Beyond T2 with three-electron density matrices: formylketene (C₃H₂O₂) with C2–C3 at 2.5 Å, (6e, 6o)

The model geometry is planar Cs, with these bond lengths in Å: C1–O1 1.15; C1–C2 1.31; C2–C3 1.46; C3–O2 1.20; C2–H1 1.07; C3–H2 1.10. Angles: O1–C1–C2 180°, C1–C2–C3 122°, O2–C3–C2 127°, H1–C2–C3 118°, H2–C3–C2 111°. Dihedral: C1–C2–C3–O2 0°. From there C2–C3 is set to 2.5 Å, the pieces moving rigidly. H is the Coulomb Hamiltonian of 6 electrons in the 6 natural orbitals of a ¹A′ CASSCF/6-31G solution, with 15 inner orbitals (13 a′, 2 a″) kept full. This finite model is defined by its integrals in double precision, and its lower bounds say nothing about the continuum.

Orbitals (Cs labels; main atomic weights):
1 (a′): σ(C3–H2); H2 1s 40%, C3 2s 29%
2 (a″): π(C3–O2); O2 2p 63%, C3 2p 37%
3 (a′): σ(C2–C3); C2 2p 40%, C3 2p 29%, C2 2s 10%
4 (a′): σ*(C2–C3); C3 2p 31%, C2 2p 30%, C3 2s 14%
5 (a″): π*(C3–O2); C3 2p 62%, O2 2p 37%
6 (a′): σ*(C3–H2); H2 1s 53%, C3 2p 30%

The determinant Φ with occupations |222000⟩ lies at −264.1451 hartree. E is H's lowest singlet eigenvalue, in millihartree (mEh) from there, and −E will be called the correlation energy. How much of the gap that the two-electron conditions leave do the four three-electron conditions close, and which of them matter?

Energy bounds are rounded outwards (lower ones down, upper ones up). The gaps and percentages that follow come from the printed numbers.

⟨H⟩ is linear in the one- and two-electron density matrices (the moments), so its minimum under conditions that every state obeys is a lower bound, here certified in interval arithmetic. The minimizing moments are called the optimum. With annihilators a, occupations n = a†a and their total N, ⟨B†B⟩ ≥ 0 for any linear combination B of monomials aa (D), a†a† (Q) or a†a (G). For aaa (T1) or a†aa (T2), the three-electron terms cancel in ⟨B†B + BB†⟩ ≥ 0. The moments are spin-invariant, and obey the sum rules ⟨X(N − 6)⟩ = ⟨XS_z⟩ = 0 for X = 1 or a†a.

Full CI (95 ¹A′ functions) gives a state Ψ with the leading weights |222000⟩ 0.837, |220200⟩ 0.103, |202020⟩ 0.039, |022002⟩ 0.0051, |200220⟩ 0.0047, |211110⟩ 0.0032. Ψ proves E ≤ −120.0645 and is numerically exact, so a lower bound's gap to that is its own slack. With two-electron moments alone:
conditions | E ≥ | gap | gap over −E | seconds
DQG | −128.14 | 8.0755 | 6.7% | 0.1
DQG+T1 | −121.506 | 1.4415 | 1.2% | 0.2
DQG+T1+T2 | −120.2222 | 0.1577 | 0.13% | 0.5

T1 and T2 each ask only that a sum of two squares be positive. With three-electron moments as further unknowns, each square can be held positive alone: ⟨B†B⟩ ≥ 0 for B of type aaa (D3) and a†a†a† (Q3), which add up to T1, and a†aa (E3) and a†a†a (F3), which add up to T2. The sum rules, now also with X = a†a†aa, tie the 20 electron triples to the 15 pairs. The unknowns grow from 204 to 1,579, and the new conditions are matrices of these sizes, by spatial symmetry.
operators | a′ | a″
D3, Q3, spin 1/2 | 36 | 34
D3, Q3, spin 3/2 | 8 | 12
E3, F3, spin 1/2 | 112 | 104
E3, F3, spin 3/2 | 44 | 46

Each line below adds some of them to DQG+T1+T2. An eigenvalue is the least value of a condition's mean square over B with coefficients of norm 1, and the last column has those below −10⁻⁵ of the conditions left out, at the optimum found. That optimum is uncertified. Its three-electron moments do not enter ⟨H⟩ and need not be unique, so one violated inequality can sometimes be mended at no cost, even where the whole condition cannot.
added | E ≥ | gap over −E | share of the DQG+T1+T2 gap closed | seconds | eigenvalues
D3 and Q3 | −120.2116 | 0.12% | 6.7% | 3.7 | E3 −0.0024, F3 −0.0022
E3 | −120.0928 | 0.024% | 82% | 5.8 | D3 −0.00001, Q3 −0.00043, F3 −0.00049
F3 | −120.0927 | 0.023% | 82% | 4.2 | D3 −0.00062, Q3 −0.00001, E3 −0.00080
E3 and F3 | −120.0678 | 0.0027% | 98% | 4.9 | –
all four | −120.0675 | 0.0025% | 98% | 6.1 | –

With D3 and Q3, the optimum violates E3, for example on orbitals 2 [π(C3–O2)], 4 [σ*(C2–C3)] and 5 [π*(C3–O2)]. Take B₁ = a†₅↓a₄↑a₂↑ and B₂ = a†₂↓a₅↑a₄↑.
rounded mean of | Ψ | optimum
B₁†B₁ = n₂↑n₄↑(1−n₅↓) = n₂↑n₄↑ − n₂↑n₄↑n₅↓ | 0.10493 | 0.10527
B₂†B₂ = (1−n₂↓)n₄↑n₅↑ | 0.00489 | 0.00450
B₁†B₂ = n₄↑a†₂↑a†₂↓a₅↓a₅↑ | −0.02245 | −0.02220
In the last column the cross term's size exceeds the Cauchy–Schwarz limit √(0.10527×0.00450) = 0.02176. For B = B₁ + 5B₂, ⟨B†B⟩ = 0.10527 + 25×0.00450 − 10×0.02220 = −0.00423, against 0.00268 in Ψ. T2 lets this pass, because the optimum's ⟨BB†⟩ is about 19, which makes up for it. Imposing this 2×2 block alone gives E ≥ −120.2114, closing 0.1% of the gap of that rung.

With E3, the optimum violates F3, for example on orbitals 1 [σ(C3–H2)], 2 [π(C3–O2)], 3 [σ(C2–C3)], 4 [σ*(C2–C3)] and 5 [π*(C3–O2)]. Take B₁ = a†₄↑a†₄↓a₁↓, B₂ = a†₃↑a†₃↓a₁↓, B₃ = a†₁↑a†₅↓a₂↓ and B₄ = a†₁↑a†₂↑a₅↑.
rounded mean of | Ψ | optimum
B₁†B₁ = n₁↓(1−n₄↑)(1−n₄↓) = n₁↓ − n₁↓n₄↑ − n₁↓n₄↓ + n₁↓n₄↑n₄↓ | 0.87758 | 0.87753
B₂†B₂ = n₁↓(1−n₃↑)(1−n₃↓) | 0.10770 | 0.10768
B₃†B₃ = (1−n₁↑)n₂↓(1−n₅↓) | 0.00842 | 0.00841
B₄†B₄ = (1−n₁↑)(1−n₂↑)n₅↑ | 0.00047 | 0.00047
B₁†B₂ = n₁↓a†₃↑a†₃↓a₄↓a₄↑ | −0.30679 | −0.30677
B₁†B₃ = a†₁↓a₄↓a₄↑a†₁↑a†₅↓a₂↓ = −a†₁↑a†₁↓a†₅↓a₄↓a₄↑a₂↓ | −0.00002 | 0.00001
B₁†B₄ = a†₁↓a₄↓a₄↑a†₁↑a†₂↑a₅↑ = −a†₁↑a†₁↓a†₂↑a₅↑a₄↓a₄↑ | 0.00042 | 0.00025
B₂†B₃ = a†₁↓a₃↓a₃↑a†₁↑a†₅↓a₂↓ = −a†₁↑a†₁↓a†₅↓a₃↓a₃↑a₂↓ | 0.00020 | 0.00028
B₂†B₄ = a†₁↓a₃↓a₃↑a†₁↑a†₂↑a₅↑ = −a†₁↑a†₁↓a†₂↑a₅↑a₃↓a₃↑ | −0.00019 | −0.00044
B₃†B₄ = (1−n₁↑)a†₂↑a†₂↓a₅↓a₅↑ | −0.00190 | −0.00186
For B = 5B₁ + 14B₂ + 5B₃ + 25B₄, the last column gives ⟨B†B⟩ = 25×0.87753 + 196×0.10768 + 25×0.00841 + 625×0.00047 − 140×0.30677 + 50×0.00001 + 250×0.00025 + 140×0.00028 − 700×0.00044 − 250×0.00186 = −0.07107, against 0.12635 in Ψ. T2 lets this pass, because the optimum's ⟨BB†⟩ is about 540, which makes up for it. Imposing this 4×4 block alone gains next to nothing.

The optima can be compared with Ψ. In this selection, n with no arrow counts both spins.
rounded mean of | Ψ | all four | DQG+T1+T2 | DQG
n₁ | 1.979 | 1.979 | 1.979 | 1.973
n₂ | 1.906 | 1.906 | 1.905 | 1.898
n₃ | 1.777 | 1.777 | 1.777 | 1.773
n₄ | 0.224 | 0.224 | 0.225 | 0.230
n₅ | 0.096 | 0.096 | 0.096 | 0.103
n₆ | 0.018 | 0.018 | 0.019 | 0.024
a†₄↑a†₄↓a₃↓a₃↑ | −0.309 | −0.309 | −0.309 | −0.313
a†₅↑a†₅↓a₂↓a₂↑ | −0.205 | −0.205 | −0.205 | −0.208
a†₆↑a†₆↓a₁↓a₁↑ | −0.078 | −0.078 | −0.078 | −0.088

So −120.0675 ≤ E ≤ −120.0645. The three-electron conditions divide the gap by about 0.1577/0.0030 = 53, for 12 times the run time.